Boundary terms in a cluster bound for the Kondo lattice model on the comb at n = 3/4

Spin-½ electrons move on an infinite one-dimensional lattice with sites A and B in each cell. Each site i also has a localized spin ½, labelled i′. Each cell's bonds, with the far end's cell offset in brackets, are of two types:
  α (backbone): A–A(1), with t = 1
  β (teeth): A–B, with t = 1.5
Coordination numbers are 3 for A, and 1 for B.

  H = −Σ_bonds t T_ij + Σ_sites J_K S_i·S_i′,

with T_ij = Σ_σ (c†_iσ c_jσ + h.c.), n_i = n_i↑ + n_i↓ and S_i the spin at i. Here J_K = 3. There are n = 3/4 electrons per site, or 3/2 per cell, and e is the ground-state energy per site.

Take the cluster A0 B0 A1, with sites numbered 1 to 3 in that order. Sites are named by position, so B1 is site B of cell 1. Which equalities between the means of equivalent operators raise its lower bound on e most, once the weights of H's own terms are optimized?

Bounds are rounded outwards (lower ones down, upper ones up). Gaps and percentages come from the printed numbers.

Averaging a ground state over the lattice's symmetries keeps its energy and gives equivalent terms equal means. So if a cluster operator h has the same total coefficient, for each type of term, as one cell of H − μ Σ n_i, then 2e − 1.5μ = ⟨h⟩, which is at least the lowest level λ of h over all sectors of particle number and Sᶻ. Each bound has its own best μ, and a cluster's means refer to a mixture of the lowest states of h with the right density. The cluster has the bonds α 13, β 12. Equal weights give
  h = −T_13 − 1.5 T_12 + 1.5(S_1·S_1′ + S_3·S_3′) + 3 S_2·S_2′ − μ[0.5(n_1 + n_3) + n_2],
and e ≥ −2.5076 at μ ≈ −1.44. The largest sector has 56 states. Some of the means that should agree are (uncertified)
  S_1·S_1′ −0.231, S_3·S_3′ −0.470.
The optimized weights, at μ = −1.66, round to
  h = −T_13 − 1.5 T_12 + 2.4 S_1·S_1′ + 0.6 S_3·S_3′ + 3 S_2·S_2′ + 1.4 n_1 + 0.26 n_3 + 1.66 n_2.
With 0, 1, 2, … electrons the lowest levels are about 0.00, −1.87, −2.413, −2.411, −1.39, 1.81, 6.64. The proved minimum gives e ≥ [−2.4131 − 1.66 × 1.5]/2 ≥ −2.4516. A separate certificate, not shown, has less rounded coefficients, and its own minimum over all particle numbers gives −2.4514.

Upper bounds come from trial states. Uncorrelated sites, filled at random so as to minimize just the on-site terms, have energy −1.6875. A Fermi sea among frozen local spins in a doubled cell (a net spin of 0.12 per site, densities that differ by up to 0.33 on equivalent sites) gives e ≤ −1.6230. Matrix-product states of bond dimension 16, 40 and 100 give e ≤ −2.2585, −2.2642 and −2.2649, the last with Sᶻ = 1/4 per cell. A gap is the distance from a lower bound to −2.2649, relative to the energy −1.6875 + 2.2649 = 0.5774 gained over the uncorrelated sites.

If operators F and G are equivalent in the lattice, a multiple of F − G may be added to h, and the best one forces ⟨F⟩ = ⟨G⟩. We write d_i = n_i↑ n_i↓ and S_ij = ½ c†_i σ c_j + h.c. (σ being the Pauli matrices). For the five types of operator whose means disagree most, among simple ones on up to three orbitals, imposing just the most violated relation gives
  S_3′·S_13 − S_1′·S_13, with mean 0.227: e ≥ −2.4305;
  S_1·S_3′ − S_1′·S_3, with mean 0.103: e ≥ −2.4417;
  n_3 S_1·S_1′ − n_1 S_3·S_3′, with mean 0.049: e ≥ −2.4380;
  n_1 S_1′·S_3′ − n_3 S_1′·S_3′, with mean 0.042: e ≥ −2.4488;
  d_1 S_1′·S_3′ − d_3 S_1′·S_3′, with mean 0.034: e ≥ −2.4387.
Each step below makes such trials and keeps the best, reoptimizing all coefficients. An arrow is a translation, and ~ another symmetry.
step | F | G | their sites | ⟨F⟩, ⟨G⟩ before | both after | lower bound | its rise as a share of the starting gap
1 | S_3′·S_13 | S_1′·S_13 | A1 A0 ~ A0 A1 | −0.200, −0.427 | −0.284 | −2.4305 | 11%
2 | n_1 S_1′·S_3′ | n_3 S_1′·S_3′ | A0 A1 ~ A1 A0 | 0.027, −0.071 | 0.082 | −2.4256 | 2.6%
3 | d_3 | d_1 | A1 → A0 | 0.064, 0.057 | 0.058 | −2.4252 | 0.2%
4 | n_1 S_3·S_3′ | n_3 S_1·S_1′ | A0 A1 ~ A1 A0 | −0.104, −0.108 | −0.109 | −2.4249 | 0.2%

Optimizing the weights of H's terms imposes 2 relations and gives −2.4514. Whole families (on any orbitals, primed or not), with X_ij = Σ_σ (c†_iσ c_jσ + h.c.) n_i,−σ, add to that:
family | more relations | lower bound | share of that gap closed
+ S_k·S_ij | 1 | −2.4305 | 11%
+ n_k S_i·S_j | 3 | −2.4341 | 9.3%
+ d_k S_i·S_j | 3 | −2.4362 | 8.2%
+ S_i·S_j | 1 | −2.4417 | 5.2%
+ X_ij | 1 | −2.4498 | 0.9%
+ the families on up to two orbitals together | 4 | −2.4320 | 10%
+ the families on up to three orbitals together | 11 | −2.4232 | 15%
The single families' largest mismatches at the optimized weights are S_3′·S_13 −0.200 against S_1′·S_13 −0.427; n_3 S_1·S_1′ −0.093 against n_1 S_3·S_3′ −0.142; d_1 S_1′·S_3′ 0.002 against d_3 S_1′·S_3′ −0.032; S_1·S_3′ −0.034 against S_1′·S_3 −0.137; X_31 0.206 against X_13 0.174.
The families d_i and n_i d_j, with two relations in all, gain next to nothing alone and have no row. The last row took <0.1 s from a warm start, and the four chosen relations reach 94% of its gain over their starting point.

The gap 0.1583 of the best bound splits among the terms of H by the difference of their uncertified means:
term | coefficient per site | mean in the bound | in the best trial state | part of the gap
S_i·S_i′ on A | 1.5 | −0.311 | −0.378 | −0.101
S_i·S_i′ on B | 1.5 | −0.569 | −0.572 | −0.005
T_ij on α bonds | −0.5 | 0.983 | 0.517 | 0.233
T_ij on β bonds | −0.75 | 0.816 | 0.775 | 0.031

Result: −2.4232 ≤ e ≤ −2.2649, a gap of 27%. The lower bound comes from adding the families on up to three orbitals together, by a separate certificate that is not shown.